A spin-1 Coulomb problem with Rashba coupling, in a Zeeman field

In effective atomic units, H = ½p² + (S_xp_y − S_yp_x) − 0.05S_z − 1/r, with spin-1 matrices S. Enclose E, the lowest level with J_z = L_z + S_z = 1 and odd parity in z, in the 3D continuum.

Bounds, including intermediate ones, are rounded outwards (lower ones down, upper ones up). Gaps and percentages come from the printed numbers.

Without the attraction, H₀ has the lowest band ½p² − √(p_y² + p_x² + 0.05²). At its minimum the spin makes an angle with the field whose cosine is 0.05, and the energy is E₀ = −1²/2 − 0.05²/2 = −0.50125.

Absorbing the coupling into a matrix gauge field costs at most (1 + 1)/2, so the diamagnetic inequality in z > 0 gives E ≥ −0.125 − 1 − 0.05 = −1.175. Giving 0.165p² to the attraction puts its lowest level in this sector, n = 2, at −0.125/0.33. Then the band of H₀ − 0.165p² starts at −1²/1.34 − 0.67·0.05²/2 ≥ −0.7472. Together, E ≥ −1.1260. From above, the trial function r e^(−λr) with nℓ, m, spin = 2p, 0, +1 has ⟨H⟩ = 0.5λ² − 0.5λ − 0.05, and λ = 0.5 gives E ≤ −0.175.

To prove E ≥ ε, show that H − ε has no negative eigenvalue. For a share t of the kinetic energy, write H − ε = [t(p² + λ²)/2 − 1/r] + W. The bracket is diagonal in the Sturmians, which are Coulomb functions with the common exponent λ and ⟨1/r⟩ = 1. Its entries are tλn − 1, with n = radial nodes + ℓ + 1, so only the first few are negative. If W ≥ 0, then W ≥ WP(PWP)⁻¹PW for any projector P (Aronszajn), and with P on a few Sturmians that leaves a finite matrix. For one function φ, with w = ⟨s, Wφ⟩ on each Sturmian s, the determinant changes sign, so that one negative eigenvalue is lifted, if ⟨φ, Wφ⟩ + Σw²/(tλn − 1) < 0. Sturmians left out of a table have w = 0.

Take t = 0.28, λ = 1.3 and ε = −0.94. Then the band of H₀ − 0.14p² starts at −1²/1.44 − 0.72·0.05²/2 ≥ −0.69535. That is at least ε + tλ²/2 = −0.7034, so W ≥ 0. For the single Sturmian φ with nℓ, m, spin = 2p, 0, +1,
  Wφ = [1.872/r + 0.095 + (S_xp_y − S_yp_x) − 0.05S_z]φ.
The table has each operator's element between s and φ at λ = 1. By scaling, w is their sum with the weights 0.095/1.3 ≈ 0.073077, 1 and −0.05/1.3 ≈ −0.038462, plus 1.872 for s = φ.
s (nℓ, m, spin) | overlap | S_xp_y − S_yp_x | S_z | w | tλn − 1 | w²/(tλn − 1)
2p, 0, +1 | 2 | 0 | 2 | 1.941 | −0.272 | −13.85
3p, 0, +1 | −1 | 0 | −1 | −0.03462 | 0.092 | 0.013
3d, 1, 0 | 0 | −1 | 0 | −1.000 | 0.092 | 10.87
The last column and ⟨φ, Wφ⟩ = 1.941 add up to −1.0 < 0. That lifts the bracket's only negative entry, so E ≥ −0.94.

Now P takes all Sturmians with n ≤ N. The upper bound is Rayleigh–Ritz's in the same shells, with its own λ, and both are checked in interval arithmetic.
N | functions | λ | t | lower | upper | gap/binding | seconds, given λ
2 | 1 | 1.4 | 0.26 | −0.94 | −0.17 | 4.4 | 0.009
3 | 3 | 1.3 | 0.23 | −0.85 | −0.37 | 2.8 | 0.009
4 | 7 | 1.3 | 0.19 | −0.78 | −0.56 | 1.3 | 0.009
6 | 19 | 1.3 | 0.15 | −0.717 | −0.646 | 0.41 | 0.01
8 | 37 | 1.3 | 0.13 | −0.687 | −0.6685 | 0.11 | 0.01
11 | 75 | 1.3 | 0.123 | −0.6766 | −0.67479 | 0.010 | 0.02
15 | 147 | 1.3 | 0.12 | −0.675549 | −0.675493 | 3.2e-4 | 0.03
21 | 300 | 1.3 | 0.12 | −0.67551851 | −0.675518303 | 1.2e-6 | 0.2
29 | 588 | 1.3 | 0.12 | −0.675518402606 | −0.675518402525 | 4.6e-10 | 0.6
The binding energy obeys 0.174268402525 ≤ E₀ − E ≤ 0.174268402606, and relative gaps use its lower end. The earlier lower bounds fall short of the best upper one by 287% (diamagnetic inequality), 258% (shared kinetic energy) and 152% (one-function projection).

Perturbation theory from −1/8 adds −0.05 at first order, and −0.5 (ℓ = 2) at second order. Its total, −0.675000, is above the best upper bound by 0.30% of the binding energy.

Keeping only the lowest angular momenta, at N = 15 and the same λ, with t searched afresh:
max ℓ | its weight in ψ at N = 29 (uncertified) | lower | upper
1 | 0.1225 | −0.94 | −0.17
2 | 0.2751 | −0.85 | −0.38
3 | 0.2572 | −0.78 | −0.57
4 | 0.1565 | −0.740 | −0.623
5 | 0.0971 | −0.713 | −0.653

The best Ritz function's moments (uncertified), with the first trial's in brackets, are ⟨1/r⟩ ≈ 0.308 (0.250), ⟨r⟩ ≈ 3.99 (5.00), ⟨S_xp_y − S_yp_x⟩ ≈ −1.03 (0) and ⟨S_z⟩ ≈ 0.100 (1.00).

Other levels, bounded the same way:
sector | level | lower | upper | level − E ≥ | ≤
J_z = 1, even in z | 1 | −1.09212 | −1.09211 | −0.41661 | −0.41659
J_z = 0, even in z | 1 | −1.22390 | −1.22385 | −0.54839 | −0.54833
J_z = 2, even in z | 1 | −0.80482 | −0.80481 | −0.12931 | −0.12929

Varying the Zeeman field:
Zeeman field | E₀ | binding at least | at most
0 | −0.5 | 0.17180 | 0.17181
0.025 | −0.5003 | 0.17302 | 0.17303
0.05 | −0.50125 | 0.17426 | 0.17427
0.1 | −0.505 | 0.17685 | 0.17686
0.2 | −0.52 | 0.18246 | 0.18247